Building a superpotential for a sum of two powers, one function at a time

In the continuum in three dimensions, H = −∇² + V(r) (ħ = 1, mass ½), with V(r) = r + 4√r. Bound the lowest level E with ℓ = 0 and with ℓ = 1 by factorizing H. Errors are relative to the kinetic energy.

Bounds are rounded outwards (lower ones down, upper ones up). Errors come from the printed numbers, unless stated otherwise.

For ℓ = 0 and any φ(r), let A = d/dr − 1/r + φ. On reduced radial functions H = A†A + L, where L = V + φ′ + 2φ/r − φ², so E ≥ inf L (Barta), as A†A ≥ 0. If the solution of Au = 0 has a finite norm and energy, it gives the upper bound ⟨L⟩. Maximizing inf L is a convex problem. Of 33 candidate terms, each step adds the one that does best and can be rounded and proved in interval arithmetic, with near ties going to the shorter formula. A few of the others, picked by rank, are compared with it, using unrounded and uncertified optima. The tables give each step's bounds, L at a few radii, and the time to round and prove the lower bound. Errors are measured from the middle of the node count's interval.

1. Alone, √(0.2 + r) leaves an error of 24%. Using r e^(−0.5r) instead would make it about the same, and using √r instead would make it 1.1 times as large. With φ = √(0.2 + r), L = −0.2 + 4√r + 2√(0.2 + r)/r + 0.5/√(0.2 + r) ≥ 6.37, tightest at r ≈ 0.77. Here u = r exp(−2(0.2 + r)^(3/2)/3).
2. Adding r e^(−0.2r) removes 91% of the error. That gain would be 99% as large with r/√(4 + r²), 8.2% with a constant and under 1% with 1/r. With φ = 0.43√(0.2 + r) + 0.865r e^(−0.2r), L = −0.03698 + 4√r + 0.8151r + 0.86√(0.2 + r)/r − 0.7439r√(0.2 + r)e^(−0.2r) + 0.215/√(0.2 + r) + 2.595e^(−0.2r) − 0.173r e^(−0.2r) − 0.748225r²e^(−0.4r) ≥ 6.715, tightest at r ≈ 0.64 and 1.9. Here u = r exp(−43(0.2 + r)^(3/2)/150 + 21.625e^(−0.2r) + 4.325r e^(−0.2r)).
3. Adding 1/(0.5 + r) removes 86% of the error. That gain would be 92% as large with √(0.5 + r), 46% with r e^(−0.04r²) and under 1% with 1/r. With φ = 0.79√(0.2 + r) + 0.5116r e^(−0.2r) − 0.1762/(0.5 + r), φ′ = 0.395/√(0.2 + r) + 0.10232(5 − r)e^(−0.2r) + 0.7048/(1 + 2r)² and L ≥ 6.7434, tightest at r ≈ 0.63 and 1.6.
4. Adding r/√(0.04 + r²) removes 51% of the error. That gain would be 76% as large with 1/(0.2 + r). With φ = √(0.2 + r) + 0.35r e^(−0.2r) − 0.2059/(0.5 + r) − 0.0794r/√(0.04 + r²), φ′ = 0.5/√(0.2 + r) + 0.07(5 − r)e^(−0.2r) + 0.8236/(1 + 2r)² − 0.397/(1 + 25r²)^(3/2) and L ≥ 6.7458, tightest at r ≈ 0.29, 0.70 and 1.5.

A validated node count gives 6.7481299 < E < 6.7481300, with a kinetic energy near 1.57.
step | lower | error | upper | error | L(0.2) | L(0.58) | L(1) | L(1.6) | L(3) | time
1 | 6.37 | 24% | 6.785 | 2.3% | 8.70 | 6.46 | 6.45 | 6.91 | 8.20 | 10 ms
2 | 6.715 | 2.1% | 6.74880 | 0.043% | 7.316 | 6.718 | 6.731 | 6.722 | 6.890 | 40 ms
3 | 6.7434 | 0.30% | 6.748166 | 0.0023% | 6.7873 | 6.7437 | 6.7462 | 6.7435 | 6.883 | 80 ms
4 | 6.7458 | 0.15% | 6.748144 | 0.00089% | 6.7542 | 6.7461 | 6.7463 | 6.7459 | 6.8262 | 90 ms

Refitting without one term multiplies the final unrounded error by 12 (√(0.2 + r)), 99 (r e^(−0.2r)), 12 (1/(0.5 + r)) and 2.1 (r/√(0.04 + r²)). At step 4 the dual optimum (uncertified), the lowest-energy distribution that these terms can't rule out, puts probabilities 0.07, 0.37 and 0.56 at r ≈ 0.252, 0.693 and 1.47. Its ⟨r⟩ ≈ 1.10 and ⟨V⟩ ≈ 5.19 compare with the true 1.10 and 5.18.

For ℓ = 1, L = V + φ′ + 4φ/r − φ².

1. Alone, √(0.5 + r) leaves an error of 12%. Using √r instead would make it 1.1 times as large, and using r/√(1 + r²) instead would make it 1.3 times as large. With φ = √(0.5 + r), L = −0.5 + 4√r + 4√(0.5 + r)/r + 0.5/√(0.5 + r) ≥ 8.52, tightest at r ≈ 1.5. Here u = r² exp(−2(0.5 + r)^(3/2)/3).
2. Adding r/(25 + r²) removes 92% of the error. That gain would be 97% as large with r e^(−0.2r). With φ = 0.38√(0.5 + r) + 14.85r/(25 + r²), L = −0.0722 + 4√r + 0.8556r + 1.52√(0.5 + r)/r + 0.19/√(0.5 + r) − 11.286r√(0.5 + r)/(25 + r²) + 74.25/(25 + r²) − 250.2225r²/(25 + r²)² ≥ 8.754, tightest at r ≈ 1.0 and 2.2. Here u = r² (25 + r²)^(−7.425) exp(−19(0.5 + r)^(3/2)/75).
3. Adding 1/(1 + r) removes 68% of the error. That gain would be 99.5% as large with √(1 + r). With φ = 0.93√(0.5 + r) + 5.3r/(25 + r²) − 0.6426/(1 + r), φ′ = 0.465/√(0.5 + r) − 5.3(5 + r)(r − 5)/(25 + r²)² + 0.6426/(1 + r)² and L ≥ 8.7678, tightest at r ≈ 0.62 and 1.9.

A validated node count gives 8.774440 < E < 8.774441, with a kinetic energy near 2.08.
step | lower | error | upper | error | L(0.5) | L(1) | L(1.6) | L(2.2) | L(3) | time
1 | 8.52 | 12% | 8.798 | 1.1% | 10.83 | 8.81 | 8.53 | 8.72 | 9.19 | 7 ms
2 | 8.754 | 0.98% | 8.77499 | 0.026% | 9.033 | 8.754 | 8.765 | 8.755 | 8.845 | 30 ms
3 | 8.7678 | 0.32% | 8.77457 | 0.0062% | 8.7693 | 8.7711 | 8.7696 | 8.7707 | 8.8298 | 50 ms

At step 3 the dual optimum (uncertified), the lowest-energy distribution that these terms can't rule out, puts probabilities 0.19 and 0.81 at r ≈ 0.726 and 1.86. Its ⟨r⟩ ≈ 1.64 and ⟨V⟩ ≈ 6.71 compare with the true 1.64 and 6.69.

These factorizations alone put the excitation energy between 2.0196 and 2.0288.